Anisotropic three-photon Rabi model with a Stark term and a Kerr term: third level of a sector

A doublet (σz = ±1, σ₊ = σ₋† = |↑⟩⟨↓|) couples to an untruncated oscillator a. In units of a's quantum,
H = a†a + 0.1σz − 0.1σz a†a + 0.1a†²a² + 0.2(a³σ₊ + a†³σ₋) + 0.1(a†³σ₊ + a³σ₋).
Enclose the third-lowest eigenvalue E among the states that H connects to |0,↑⟩ (no quanta).

Bounds are rounded outwards (lower ones down, upper ones up). Gaps and percentage errors come from the printed numbers.

a³σ₋ annihilates |0,↑⟩, and a†³σ₋ and a†³σ₊ alternately generate |0,↑⟩, |3,↓⟩, |6,↑⟩, |9,↓⟩, |12,↑⟩, …. In this chain d(n) = ⟨n|H|n⟩ and β(n) = ⟨n−1|H|n⟩², counting sites from 0.
|6j,↑⟩: d(2j) = 6j + 0.1 − 0.1(6j) + 0.1(6j)(6j−1) = 3.6j² + 4.8j + 0.1, β(2j) = 0.01(6j)(6j−1)(6j−2).
|6j+3,↓⟩: d(2j+1) = (6j+3) − 0.1 + 0.1(6j+3) + 0.1(6j+3)(6j+2) = 3.6j² + 9.6j + 3.8, β(2j+1) = 0.04(6j+3)(6j+2)(6j+1).
Thus d = 0.1, 3.8, 8.5, 17, 24.1, 37.4, 46.9, 65, … and β = 0, 0.24, 1.2, 20.16, 13.2, 109.2, 48.96, 319.2, ….

For any weight q > 0, a link can lower the energy by at most qψ(n)² + (β/q)ψ(n−1)², by a completed square. So H ≥ diag R, with R(n) = d(n) − q(n) − β(n+1)/q(n+1) and q(0) = 0. For the tail, q(2j) = 0.08(6j)(6j−1) and q(2j+1) = 0.08(6j+3)(6j+2) give
R(2j) = 3.6j² + 4.8j + 0.1 − 0.08(6j)(6j−1) − 0.5(6j+1) = 0.72j² + 2.28j − 0.4,
R(2j+1) = 3.6j² + 9.6j + 3.8 − 0.08(6j+3)(6j+2) − 0.125(6j+4) = 0.72j² + 6.45j + 2.82.
Beyond site 7, R(n) ≥ R(8) = 20.24 ≥ x = 6.741, so there the pivots of H − x, eliminated inwards by p(n) = d(n) − x − β(n+1)/p(n+1), are at least q(n). From q(8) = 44.16, rounding down:
p(7): 58.259 − 121.44/44.16 → 55.509
p(6): 40.159 − 319.2/55.509 → 34.408
p(5): 30.659 − 48.96/34.408 → 29.236
p(4): 17.359 − 109.2/29.236 → 13.623
p(3): 10.259 − 13.2/13.623 → 9.29
p(2): 1.759 − 20.16/9.29 → −0.412
p(1): −2.941 + 1.2/0.412 → −0.029
p(0): −6.641 + 0.24/0.029 → 1.634
With two negative pivots, Sylvester's law of inertia allows at most two levels below x, so E ≥ 6.741.

Cutting the chain after site 7 can only raise each level (Ritz). At x = 6.743, rounding up:
p(7): 58.257 → 58.257
p(6): 40.157 − 319.2/58.257 → 34.678
p(5): 30.657 − 48.96/34.678 → 29.246
p(4): 17.357 − 109.2/29.246 → 13.624
p(3): 10.257 − 13.2/13.624 → 9.289
p(2): 1.757 − 20.16/9.289 → −0.413
p(1): −2.943 + 1.2/0.413 → −0.037
p(0): −6.643 + 0.24/0.037 → −0.156
Three are negative, so E < 6.743.

Likewise, with more digits and enough sites to converge, for levels 1 to 4:
level | uncoupled | lower | upper
1 | 0.1 | 0.0333 | 0.0334
2 | 3.8 | 3.5170 | 3.5171
3 | 8.5 | 6.7424 | 6.7425
4 | 17 | 15.5576 | 15.5577
Levels 2 and 3 stay at least 3.22 apart.

Levels 2 to 4 have the mean spacing D ≈ 6.02. Each row is a separate certificate, whose pivots keep more digits than the worked ones.
last site kept | lower (pivots) | upper (chain cut there) | gap/D | time
2 | 5.66 | 8.75 | 0.51 | 4 ms
3 | 6.69 | 6.90 | 0.035 | 5 ms
4 | 6.700 | 6.778 | 0.013 | 5 ms
6 | 6.74220 | 6.74278 | 9.6e-5 | 5 ms
7 | 6.742470 | 6.742488 | 3.0e-6 | 5 ms
9 | 6.742475655 | 6.742475714 | 9.8e-9 | 5 ms

The uncertified eigenvector's largest weights are 72% on |6,↑⟩, 17% on |9,↓⟩ and 10% on |3,↓⟩, with ⟨a†a⟩ ≈ 6.28 and ⟨σz⟩ ≈ 0.458. Second-order perturbation theory about site 2 gives 8.5 + 1.2/4.7 − 20.16/8.5 ≈ 6.384, which is too low by 6.0% of D.